Is there a gap in a dipole-conserving chain of thin-torus type?

Each site of an infinite chain has the states |0⟩, |1⟩, and H = Σhᵢ, where hᵢ acts on 4 consecutive sites as P₁ + (1/4)P₂, with orthogonal projectors on
P₁: 3|0110⟩ − |1001⟩
P₂: the span of |0101⟩, |1010⟩, |1011⟩, |1101⟩
Bound Δ, the infimum of the positive spectrum over all finite defects and domain walls between zero-energy states.

All bounds are rounded outwards (lower ones down, upper ones up). The percentage width comes from the printed bounds, as does the percentage after “at least”, which is rounded down.

The moves conserve the count N(1). Up to period 3, the repeating patterns on which no term acts are 0 and 1.

Upper bounds. H maps a finite defect in such patterns only to other shapes and positions of it, and any positive level among these is at least Δ. A search of thousands of defects for low levels gave these examples:
- …000 11011 000…, …000 100111 000… and …000 111001 000… form a closed class, which stays in place. On it 10H = [[23,−3,−3], [−3,1,0], [−3,0,1]]. Here the lowest level is (12 − √139)/10 ≤ 0.02102.
- …000 11000111 000…, …000 100100111 000…, …000 100011011 000… and …000 1000111001 000… form a closed class, which stays in place. On it 10H = [[9,−3,0,0], [−3,2,−3,0], [0,−3,23,−3], [0,0,−3,1]]. Here the lowest level is at most 0.01991, a root of 2000x⁴ − 7000x³ + 5560x² − 560x + 9.
- …000 100011100011 000…, …000 1000111001001 000…, …000 1000110110001 000…, …000 1001001110001 000… and …000 110001110001 000… form a closed class, which stays in place. On it 10H = [[9,−3,0,0,0], [−3,2,−3,0,0], [0,−3,23,−3,0], [0,0,−3,2,−3], [0,0,0,−3,9]]. Here the lowest level is at most 0.0189397, a root of 200x³ − 680x² + 488x − 9.

On 5 sites, h₁+h₂ splits the strings on which it acts into connected classes:
00101 (and 3 more with this spectrum): 1/4
00110 01001 (and 1 more with this spectrum): [[9,−3], [−3,1]]/10, eigenvalues 0, 1
01010 (and 4 more with this spectrum): 1/2
01101 10011 (and 1 more with this spectrum): [[23,−6], [−6,2]]/20, characteristic polynomial 40x² − 50x + 1, eigenvalues (25 − 3√65)/40, (25 + 3√65)/40

On 7 sites, h₁+h₂+h₃+h₄ has these lowest classes:
0000101 (and 9 more with this spectrum): 1/4
0001101 0010011 (and 1 more with this spectrum): [[23,−6], [−6,2]]/20, characteristic polynomial 40x² − 50x + 1, eigenvalues (25 − 3√65)/40, (25 + 3√65)/40
0010110 0011001 0100101 (and 1 more with this spectrum): [[28,−6,0], [−6,20,−6], [0,−6,7]]/20, characteristic polynomial (20x − 19)(20x² − 36x + 7), eigenvalues (9 − √46)/10, 19/20, (9 + √46)/10
0011011 0100111 (and 3 more with this spectrum): [[14,−3], [−3,1]]/10, characteristic polynomial 20x² − 30x + 1, eigenvalues (15 − √205)/20, (15 + √205)/20
0110101 1001101 1010011 (and 1 more with this spectrum): [[33,−6,0], [−6,25,−6], [0,−6,7]]/20, characteristic polynomial 1600x³ − 5200x² + 4636x − 867, eigenvalues 0.253, 1.17, 1.83
0110110 0111001 1001110: [[23,−3,−3], [−3,1,0], [−3,0,1]]/10, characteristic polynomial (10x − 1)(20x² − 48x + 1), eigenvalues (12 − √139)/10, 1/10, (12 + √139)/10
1011011 1100111 (and 1 more with this spectrum): [[33,−6], [−6,2]]/20, characteristic polynomial 40x² − 70x + 3, eigenvalues (35 − √1105)/40, (35 + √1105)/40

Lower bounds. Let εₘ be the least nonzero level of m consecutive terms with open ends. Terms more than 3 apart commute, so their products are ≥ 0, and ‖h‖ ≤ 1. Squaring the block and adding its translates, as Knabe did, then gives Δ ≥ (mεₘ − 3²)/(m − 3), which no length below makes positive. More flexibly, a semidefinite program makes Σᵢⱼhᵢhⱼ/(m − |i − j|) − γΣhᵢ/m + Y⊗1 − 1⊗Y ≥ 0 on the block, where Y acts on the excited states of m − 1 terms, within each class of strings that they connect. Over all translates Y cancels and only distant products are missing, so H² ≥ γH and Δ ≥ γ.
m | largest matrix | εₘ ≥ | in the class of | unknowns in Y | γ | seconds
4 | 3 | 0.0203 | 0001101 | 48 | fails (≈ −0.80) | 0.07
5 | 6 | 0.0183 | 01100011 | 121 | fails (≈ −0.20) | 0.1
6 | 6 | 0.0183 | 001100011 | 296 | fails (≈ −0.097) | 0.2
7 | 10 | 0.0183 | 0001100011 | 705 | 0.00932 | 3
8 | 10 | 0.0183 | 00001100011 | 1659 | 0.0189396 | 8
9 | 20 | 0.0183 | 000001100011 | – | not run | 0.5

What mattered at m = 8. Each version of that inequality is limited by a worst block state (uncertified), whose products at distance 0, 1, … add up to about the best γ, in units of its energy. With Y = 0 it has 12.4, 12.4, ≈0, 25.2, 25.2, ≈0, 12.4, 12.4% of its energy on successive terms (averaged over degenerate states), whereas Y forces equal shares.
version | % of its energy in the leading parts of h | products by distance | γ
Y = 0 | P₁: 100, the rest: <1 | 1.000, ≈0, −0.0001, −1.449, ≈0, ≈0, ≈0, ≈0 | none
no products beyond distance 3 | P₁: 85, P₂: 15 | 0.890, −0.108, −0.127, −0.976 | none
full | P₂: 79, P₁: 21 | 0.4047, −0.1834, −0.3819, 0.1795, ≈0, ≈0, ≈0, ≈0 | 0.0189396

So 0.0189396 ≤ Δ ≤ 0.0189397, a width of under 0.001% of the upper bound. The level ε₉ ≤ 0.0184, with 40, 10, ≈0, ≈0, <1, ≈0, ≈0, 10, 40% of its energy on successive terms (averaged over its degenerate states), lies at least 2.8% below Δ: the ends put it inside the bulk gap.